A one-dimensional cluster ABC with contact forces

The real line holds one particle A of mass 1, one particle B of mass 4 and a fixed centre C. H = Σpᵢ²/2mᵢ + Σgᵢⱼδ(xᵢ − xⱼ) over three pairs (ħ = 1), where g(AB) = −2, g(AC) = −1 and g(BC) = −3. Is ABC stable, and where is the bottom E of its spectrum?

Decimal bounds, including those on the margin of stability, are rounded outwards (lower ones down, upper ones up). Percentages come from the printed bounds.

A pair of reduced mass μ has the cusp exp(−κ|x|), with κ = −μg: κ(AB) = 2 × 4/5 = 8/5, κ(AC) = 1 × 1 = 1 and κ(BC) = 3 × 4 = 12. So AB is bound at −½ × 8/5 × 2 = −8/5, AC is bound at −½ × 1 × 1 = −1/2 and BC is bound at −½ × 12 × 3 = −18.

Share each particle's kinetic energy equally among its attractive pairs (two for A, two for B), which then have reduced masses μ(AB) = 8/5, μ(AC) = 2 and μ(BC) = 8. That gives E ≥ −Σμg²/2 = −201/5 = −40.2000.

Barta: E is at least the least Hψ/ψ of any positive ψ. The product ψ of the three cusps cancels every δ, and decays in each gap at the rate a = Σκ of the pairs spanning it. With vᵢ = −∂ᵢ ln ψ/mᵢ, the three orderings up to reflection have
ordering | a | v | Hψ/ψ = −Σ½mv² | probability
ABC | 13/5, 13 | −13/5, −13/5, 0 | −169/50 − 338/25 = −169/10 | 34/73
ACB | 13/5, 68/5 | −13/5, 0, 17/5 | −169/50 − 578/25 = −53/2 | 65/146
BAC | 68/5, 13 | −17/5, 3/5, 0 | −578/25 − 9/50 = −233/10 | 13/146
The least value, in ACB, proves E ≥ −53/2 = −26.5000. The probabilities go as 1/Πa, and averaging gives E ≤ −15873/730 ≤ −21.7438.

The v need not be a gradient. Squaring ∂ᵢ + mᵢvᵢ proves E ≥ −max Σ½mv² whenever the separation speeds of two neighbours, before and after their exchange, add up to at least −2g: 4 for AB, 2 for AC and 6 for BC. The centre C keeps v = 0. The optimum rounds to this, with v reversed and negated in mirror images.
ordering | v | Σ½mv²
ABC | −3.13, −2.93, 0 | 22.06825
ACB | −2.49, 0, 3.07 | 21.94985
BAC | −3.31, 0.49, 0 | 22.03225
In ACB, for instance, AC has 2.49 − 0.49 = 2 with CAB and CB has 3.07 + 2.93 = 6 with ABC. Hence E ≥ −22.06825.

For an upper bound, let the rate in a gap depend freely on the two groups that it separates: a = 2.7 for A–BC, 13.1 for B–AC and 13.6 for C–AB.
ordering | probability | v | Σ½mv² | contacts Σga
ABC | 0.4456 | −2.7, −2.725, 0 | 18.50 | −5.4 − 40.8 = −46.2
ACB | 0.4626 | −2.7, 0, 3.275 | 25.10 | −2.7 − 39.3 = −42
BAC | 0.0918 | −3.275, −0.5, 0 | 21.58 | −26.2 − 13.6 = −39.8
The unrounded entries give E ≤ −21.8372, and sums of 3, 8 and 24 such functions give −21.8715, −21.9178 and −21.9231 (0.43 s).

Against E ≤ −21.9231, relative gaps are 83% for shared kinetic energy, 21% for Barta and 0.38% for the unrounded v, whose bound is −22.0063 (8 ms). Uncertified, the optimum's multipliers (and the trial state) give probability 0.494 (0.480) to ACB, 0.409 (0.428) to ABC and 0.097 (0.092) to BAC, while ⟨δ⟩ is 2.56 (2.47) for AB, 2.46 (2.47) for AC and 12.14 (12.14) for BC.

Thresholds are −18 for A + BC, −8/5 for C + AB and −1/2 for B + AC. So ABC is stable, by at least 3.9231 and at most 4.0063, against A + BC.